Particular solutions in a convex pentagon

The vertices are A(0, 0), B(4, 0), C(6, 1), D(4, 4) and E(1, 4), anticlockwise. Enclose the lowest eigenvalues of the continuum −∇² with hard walls.

Bounds are rounded outwards (lower ones down, upper ones up), and the relative error ε is rounded up.

In polar coordinates about a corner, with θ = 0 on the next side and continuous across the polygon, write [ν] = J_ν(1.05r) sin νθ. If ν is a multiple of 180°/angle, this vanishes on both adjacent sides. The sum u of the terms below solves −∇²u = 1.05²u exactly, and is fitted to be small on the walls. Every fit starts from an accurate finite-element estimate of the level.

corner | angle | terms | r, θ at (3, 2) | value there
A | 75.96° | 2.04[2.370] | 3.606, 33.7° | 0.909
B | 153.43° | 0.97[1.173] − 0.6[2.346] − 0.26[3.519] − 1.69[4.693] | 2.236, 90.0° | 0.597
C | 82.87° | −2.73[2.172] + 0.65[4.344] | 3.162, 37.9° | −1.263
D | 123.69° | 1.64[1.455] − 0.44[2.911] − 2.77[4.366] | 2.236, 63.4° | 0.975
E | 104.04° | −0.5[1.730] − 0.28[3.460] | 2.828, 59.0° | −0.219

side | u at its midpoint, corner by corner | proved bound on its size along the side
AB | −0.5508 + 0.7346 − 0.1745 = 0.0093 | 0.0096
BC | 0.0508 − 0.2120 + 0.1699 = 0.0087 | 0.019
CD | −0.152 + 0.078 + 0.077 = 0.003 | 0.038
DE | 0.290 − 0.218 − 0.060 = 0.012 | 0.029
EA | 0.30838 + 0.33767 − 0.64612 = −0.00007 | 0.025

On the disc of radius 1.9 about (3, 2), the angular mean of u is 0.999 J₀(1.05r), whose square integrates to 0.999²π×1.9²(J₀² + J₁²), with J₀ = 0.227 and J₁ = 0.577 at the rim. So ‖u‖ ≥ 2.08. Then ε = (wall maximum)√area/‖u‖ ≤ 0.038√18/2.08 ≤ 0.078, and Moler–Payne puts a level between 1.05²/(1 ± ε), in [1.02, 1.20]. It is λ₁, since finite elements prove λ₂ ≥ 2.48. Longer sums, with the wavenumber refitted, give:

terms | relative error ε | lower | upper | time
16 | 0.033 | 1.077 | 1.151 | 0.2 s
24 | 0.0035 | 1.1100 | 1.1179 | 0.1 s
32 | 0.00037 | 1.11355 | 1.11439 | 0.2 s
40 | 1.1×10⁻⁵ | 1.113956 | 1.113982 | 0.3 s
48 | 5.8×10⁻⁷ | 1.1139682 | 1.1139696 | 0.5 s

With one corner left out and all 32 terms placed at the others, ε is 0.019 without B (ν = 1.173), 0.014 without D (ν = 1.455), 0.0031 without E (ν = 1.730), 0.00050 without A (ν = 2.370) and 0.00031 without C (ν = 2.172).

Higher levels are enclosed in the same way, and numbered by finite-element bounds on their neighbours.

level | the one before ≤ | the next ≥ | ε, 48 terms | enclosure
2 | 1.12 | 2.99 | 7.1×10⁻⁷ | 2.5043388 to 2.5043424
3 | 2.51 | 4.50 | 3.1×10⁻⁶ | 3.023187 to 3.023207
4 | 3.03 | 4.65 | 1.5×10⁻⁶ | 4.573346 to 4.573361